Heat-bath dynamics of sequences of 4 letters with forbidden neighbours

Each site of an infinite chain holds one of a, b, c, d. There may be no string cc, cd, db or dc. All allowed configurations have equal weight. At rate 1 each site is redrawn given all the others. Bound the generator's gap Δ in equilibrium.

All bounds are rounded outwards (lower ones down, upper ones up). The percentage width comes from the printed bounds.

Minus the generator is H = Σhᵢ, with projectors hᵢ = 1 − (conditional average over site i). In each context, with a dot for that site, the odds of a:b:c:d are
1:1:1:1 in a·a b·a
1:1:1:0 in a·b b·b
1:1:0:0 in a·c b·c c·a c·b c·c c·d
1:1:0:1 in a·d b·d
1:0:0:1 in d·a d·d
Elsewhere its value is forced.
The moves connect all fillings of 2 or more sites, so only constants are invariant.

Path coupling gives Δ ≥ κ if a one-site difference between two copies always heals faster, by κ, than it spreads. The same update rule extends to forbidden configurations, so the copies may pass through those. The difference heals at rate 1, and spreads at the total variation by which it shifts a neighbour's law. When the site beyond is a, b, c, d, that is:
difference | left | right | worst total
a/b | 1/4, 1/4, 0, 1/2 | 0, 0, 0, 0 | 1/2
a/c | 1/2, 1/2, 0, 1/2 | 1/2, 1/3, 0, 1/3 | 1
a/d | 1/4, 1/4, 0, 0 | 1/2, 2/3, 1/2, 1/3 | 11/12
b/c | 1/3, 1/3, 0, 0 | 1/2, 1/3, 0, 1/3 | 5/6
b/d | 1/3, 1/3, 0, 1/2 | 1/2, 2/3, 1/2, 1/3 | 7/6
c/d | 1/3, 1/3, 0, 1/2 | 1/2, 1/2, 1/2, 1/2 | 1
So κ = 1 − 7/6 = −1/6, which fails.

H² is H plus anticommutators, and only nearby ones can be negative. They obey {hᵢ,hⱼ} ≥ −c(hᵢ + hⱼ), with c the largest canonical correlation below 1 between the two sites, given the rest. The leading cases, one for each nonzero value:
context | joint weights | c²
a··a | [[1,1,1,1], [1,1,1,1], [1,1,0,0], [1,0,0,1]] | (8x − 1)(6x − 1) = 0, x = 1/6
a··b | [[1,1,1,0], [1,1,1,0], [1,1,0,0], [1,0,0,0]] | 72x² − 19x + 1 = 0, x = (19 + √73)/144
a··c | [[1,1,0,0], [1,1,0,0], [1,1,0,0], [1,0,0,0]] | 1/8
d··a | [[1,1,1,1], [0,0,0,0], [0,0,0,0], [1,0,0,1]] | 1/4
d··b | [[1,1,1,0], [0,0,0,0], [0,0,0,0], [1,0,0,0]] | 1/3
So c ≤ 0.578: H² ≥ (1 − 2c)H has coefficient −0.156 and fails.

The transfer matrix on a, b, c, d is [[1,1,1,1], [1,1,1,1], [1,1,0,0], [1,0,0,1]]. From x(x³ − 3x² − x + 2) = 0 its top eigenvalue is 3.115, with left vector (1, 0.7364, 0.5575, 0.8210) and right (1, 1, 0.6421, 0.4728). Unrounded, these give P(aa) = 0.129, P(ab) = 0.129, P(ac) = 0.0830, P(ad) = 0.0611, P(ba) = 0.0952, P(bb) = 0.0952, P(bc) = 0.0611, P(bd) = 0.0450, P(ca) = 0.0721, P(cb) = 0.0721, P(da) = 0.106, P(dd) = 0.0502, which add up to 1 before rounding.

Upper bounds. A test function Σₓe^(ikx)uₓ gives Δ ≤ f/S, its Dirichlet form over its variance, per site. Below, [w] is 1 where the string w occurs and 0 elsewhere. For u = [d] at k = 0, f sums probability × rate × |change|² over one direction of each move that contributes: a(d→a)a 0.0415 × 1/4 × 1; a(d→a)d 0.0196 × 1/3 × 1; a(d→b)a 0.0415 × 1/4 × 1; a(d→b)d 0.0196 × 1/3 × 1; a(d→c)a 0.0415 × 1/4 × 1; b(d→a)a 0.0306 × 1/4 × 1; b(d→a)d 0.0145 × 1/3 × 1; b(d→b)a 0.0306 × 1/4 × 1; b(d→b)d 0.0145 × 1/3 × 1; b(d→c)a 0.0306 × 1/4 × 1; d(d→a) 0.0502 × 1/2 × 1. S is the Fourier sum of the covariances at all distances, and both come from unrounded values. The best few distinct bounds from each length of string, with k the best multiple of π/2 or π/3 for each u:
u | mean | covariance at distance 0, 1, … | k | S | f | Δ ≤
[d] | 0.156 | 0.132, 0.0257, 0.00778 | 0 | 0.203 | 0.102 | 0.503
[a] − [c] | 0.259 | 0.480, −0.0927, 0.0293 | π | 0.7445 | 0.3954 | 0.532
[b] − [d] | 0.140 | 0.433, 0.0807, 0.0268 | 0 | 0.661 | 0.345 | 0.522
[c] − [d] | −0.0122 | 0.300, 0.0501, 0.0180 | 0 | 0.444 | 0.240 | 0.541
[da] | 0.106 | 0.0949, −0.0113, −0.000330 | 0 | 0.0701 | 0.0621 | 0.886
[dd] | 0.0502 | 0.0477, 0.0136, 0.00265 | 0 | 0.0822 | 0.0720 | 0.876
Optimizing u on 2, 3, 4, 5 sites (8, 26, 80, 250 parameters, 0.2 s) gives Δ ≤ 0.4197, 0.41128, 0.41101, 0.41098 at k = 0.

Lower bounds. Let εₘ be the least nonzero level of m consecutive terms with the worst fixed boundary. Terms more than 1 apart commute, so their products are ≥ 0, and ‖h‖ ≤ 1. Squaring the block and adding its translates, as Knabe did, then gives Δ ≥ (mεₘ − 1)/(m − 1). Gosset and Mozgunov's weights j(m + 1 − j) on the terms give (35/32)(ε₅ − 1/7) at m = 5. A semidefinite program also finds a γ for which H² − γH splits into positive m-term pieces and positive distant products, so Δ ≥ γ.
m | largest matrix | εₘ ≥ | that boundary | Knabe | Gosset–Mozgunov | unknowns in the program | γ | seconds
2 | 12 | 0.4226 | d…b | none | none | 32 | 0.248 | 0.07
3 | 38 | 0.4408 | d…d | 0.1612 | 0.195 | 434 | 0.4020 | 0.2
4 | 118 | 0.4216 | d…b | 0.2288 | 0.263 | 4603 | 0.41032 | 25
5 | 368 | 0.4158 | d…d | 0.269 | 0.298 | – | not run | 0.5

So 0.41032 ≤ Δ ≤ 0.41098, a width of 0.16% of the upper bound.